A moment bootstrap for the spinless t–V model on a two-dimensional net with triangles, four-rings, hexagons and three sites per cell at n = 1/6

Spinless fermions move on an infinite two-dimensional lattice with sites A, B and C in each cell. Each cell's bonds, with the far end's cell offset in brackets, are of four types:
  α: A–B, B–C
  β: A–C
  γ: C–A(1,0)
  δ: B–A(1,1), C–B(1,1)
Each site has four bonds.

  H = Σ_bonds [−t T_ij + V n_i n_j],

with T_ij = c†_i c_j + h.c. and n_i = c†_i c_i. Here t = 1 and V = 3. There are n = 1/6 fermions per site, or 1/2 per cell, and e is the ground-state energy per site. Which families of operators raise the lower bound on e most?

Bounds on e are rounded outwards (lower ones down, upper ones up). Gaps and percentages come from the rounded bounds.

For any operators O_a, the matrix ⟨O_a† O_b⟩ is positive semidefinite. The expectation values (moments) of a ground state averaged over the symmetries of H obey this. So the least energy of all symmetric moments that do, and that have the given density, is a lower bound, which a sum of squares certifies. Sites are named by position, so B10 is site B of cell (1,0). The equations of motion
  [c(A11), H] = −[c(B00) + c(C01) + c(B11) + c(C11)] + 3 [n(B00) + n(C01) + n(B11) + n(C11)] c(A11),
  [c(B11), H] = −[c(C00) + c(A11) + c(C11) + c(A22)] + 3 [n(C00) + n(A11) + n(C11) + n(A22)] c(B11)
suggest which O to try.

Positive density matrices on single bonds, kept throughout, give e ≥ −0.66667. At that optimum the amplitudes g = ⟨c†_i c_j⟩ around site A have Σg² = 2 × 0.1667² + 2 × 0.1666² ≈ 0.111, within Pauli's limit ⟨n⟩(1 − ⟨n⟩) = 0.167 × 0.833 ≈ 0.139. Operators are taken from windows: those of radius 0 to 2, counted in bonds, around the sites B00 C00 A11 B11 hold 4, 10 and 24 sites. Taking as O every c_i and c†_i in the largest window gives −0.54439. With windows of radius 0, 1 and 2 this bound is −0.66667, −0.58550 and −0.54439.

Upper bounds come from trial states. Uncorrelated sites, filled at random, have energy 1/6. A Hartree–Fock state with about equal densities on equivalent sites gives e ≤ −0.46403. Separate strips holding 11/12 of the bonds, in matrix-product states of bond dimension 120, give e ≤ −0.46829. A gap is the distance from a lower bound to −0.46829, relative to the energy 1/6 + 0.46829 ≈ 0.63496 gained over the uncorrelated sites.

Each round now tries every remaining family and keeps the best. One-site operators fill the window of radius 2, and the others that of radius 1, which has 12 bonds. Here a pair i, j is a bond; a triple i, j, k is any three connected sites; l is two bonds from i; ñ_i = n_i − ½. Adjoints are included. The 6-site ρ is the density matrix of the sites A00 B00 C00 C01 A11 B11. A ground state also has ⟨[H, O]⟩ = 0, which is tried for number-conserving O of low degree whose equation needs no new moments. Trials above a size limit were skipped. Each entry is the rise of the rounded lower bound, in percent of the distance 0.07610 from −0.54439 to the upper bound, and 0 stands for anything under 0.05.
family | new moments at first | round 1 | round 2 | round 3
{n_i, c†_i c_j} | 212 | 0 | 2.4 | not tried
c_i c_j | 32 | 0 | 0 | 0
ñ_i c_j | 278 | 13.2 | kept | kept
c†_i c_j c_k | 1006 | 0 | 17.1 | not tried
ñ_i ñ_j c_k | 1213 | 0.9 | 20.5 | kept
c_i c_j c_k | 228 | 0 | 0 | not tried
c_i c_l | 85 | 0 | 0 | not tried
6-site ρ | 454 | 0 | 3.0 | not tried
⟨[H, O]⟩ = 0 | 0 | no equations | 0.3 | 0.1
Once ñ_i c_j is in, the gain from ñ_i ñ_j c_k grows from 0.9% to 20.5%. Once ñ_i c_j is in, the gain from c†_i c_j c_k grows from 0% to 17.1%.

In the ladder each row adds to those above it. The last columns are some uncertified means at one optimum. Sums and limits use their unrounded values.
added | moments | largest matrix | seconds for this solve alone | lower bound | gap | T_ij on α | T_ij on β | T_ij on γ | T_ij on δ | n_i n_j on δ | Σg² | Pauli's limit
bonds only | 10 | 2 | <0.1 | −0.66667 | 31% | 0.333 | 0.333 | 0.333 | 0.333 | 0.000 | 0.111 | 0.139
c_i | 76 | 24 | <0.1 | −0.54439 | 12% | 0.323 | 0.276 | 0.191 | 0.260 | 0.000 | 0.071 | 0.135
ñ_i c_j | 354 | 48 | 0.2 | −0.53437 | 10% | 0.322 | 0.272 | 0.196 | 0.247 | 0.0002 | 0.069 | 0.135
ñ_i ñ_j c_k | 1544 | 114 | 4 | −0.51877 | 8.0% | 0.315 | 0.274 | 0.191 | 0.248 | 0.003 | 0.068 | 0.135
⟨[H, O]⟩ = 0 | 1544 | 114 | 4 | −0.51869 | 7.9% | 0.313 | 0.274 | 0.195 | 0.247 | 0.003 | 0.068 | 0.135

From the bound −0.51869 after round 3, leaving out c_i costs 0.04966; ñ_i c_j costs 0.02494; ñ_i ñ_j c_k costs 0.01546; ⟨[H, O]⟩ = 0 costs 0.00008.

The gap 0.05040 of the best bound splits among the terms of H by the difference of their uncertified means:
term | coefficient per site | mean in the bound | in the best trial state | part of the gap
T_ij on α bonds | −2/3 | 0.313 | 0.330 | −0.011
n_i n_j on α bonds | 2 | 0.0006 | 0.0011 | 0.001
T_ij on β bonds | −1/3 | 0.274 | 0.241 | 0.011
n_i n_j on β bonds | 1 | 0.0016 | 0.0021 | 0.001
T_ij on γ bonds | −1/3 | 0.195 | 0.065 | 0.043
n_i n_j on γ bonds | 1 | 0.003 | 0.013 | 0.010
T_ij on δ bonds | −2/3 | 0.247 | 0.263 | −0.011
n_i n_j on δ bonds | 2 | 0.003 | 0.006 | 0.006

Result: −0.51869 ≤ e ≤ −0.46829, a gap of 7.9%.